The mixture A₅B in a one-dimensional trap, with Gaussian forces

Five bosons A of mass 1 and one particle B of mass 2 move in ℝ, each with p²/2m + ½mx² (ħ = ω = 1). A pair at distance r has V = 0 for AA and V = 8 exp(−r²) for AB. E is the ground-state energy.

Bounds, including those on the pairs' levels, are rounded outwards (lower ones down, upper ones up). The gap and percentages come from the printed numbers.

The total mass is 5 + 2 = 7. Post's identity makes H − 1/2 a sum of pair terms ½wp² + ½kr² + V, with k = mm′/7 and w = (m + m′)²/(7mm′). Bazley's projection certifies their levels.
pair | number | k | w | √(wk) | first order | level ≥
AA | 10 | 1/7 | 4/7 | 0.2857 | 0.1429 + 0 | 0.1428
AB | 5 | 2/7 | 9/14 | 0.4286 | 0.2143 + 5.0596 | 1.2857
So E ≥ 0.5 + 10 × 0.1428 + 5 × 1.2857 = 8.3565.

The internal kinetic energy of A₅ can be reshared, since any normalized mix of pᵢ − P/N, pⱼ − P′/N′ and two species' relative momentum is conjugate to r, with P and P′ their total momenta. A share s from N bosons of total mass M gives like pairs w = 4s/M, and n unlike pairs √w = Σ√(s(N − 1)²/Mn) + √((M + M′)²/7MM′n). A gives 0.3 (was 5/7) to AA and 0.7 (was 2/7) to AB (0.16 s to optimize).
pair | w, rounded down | √(wk) | first order | level ≥
AA | 0.3 × 4/5 ≥ 0.24000 | 0.18516 | 0.0926 + 0 | 0.0925
AB | [√(0.7 × 16/25) + √(7/50)]² ≥ 1.0888 | 0.5578 | 0.2789 + 4.6561 | 1.4457
Now E ≥ 0.5 + 10 × 0.0925 + 5 × 1.4457 = 8.6535.

From above take exp(−½Σar²), with a = 0.17 for AA and 0.016 for AB. A pair has ⟨r²⟩ = (1/2)R and ⟨exp(−r²)⟩ = (1 + R)^(−1/2), where R is its resistance in a network of conductances a. Modes within A have stiffness 5 × 0.17 + 1 × 0.016 = 0.866. Energies are rounded up.
pair | R | (1/4)a(1/m + 1/m′) | (1/4)kR | ⟨V⟩ | all such pairs
AA | 2/0.866 ≈ 2.309 | 0.0850 | 0.0825 | 0 | 1.6750
AB | (4/5)/0.866 + 1/0.08000 ≈ 13.424 | 0.0060 | 0.9589 | 2.1065 | 15.3570
With the centre of mass, E ≤ 17.5320.

So 8.6535 ≤ E ≤ 17.5320. The gap 8.8785 is 85% of the trial state's Σ|⟨V⟩| = 10.5, and resharing closed 3% of Post's. Gaussians of the unrounded widths overshoot the reshared levels by totals of 0.1598 for AA and 8.1999 for AB, leaving 0.5188 for the trial state's extra kinetic energy and rounding.

Changing only AB gives:
V for AB | A's share to AB | Post | reshared | upper
−8 exp(−r²) | 0.935 | −30.577 | −28.706 | −28.666
4 exp(−r²) | 0.63 | 7.581 | 7.771 | 11.738
16 exp(−r²) | 0.74 | 9.089 | 9.463 | 26.737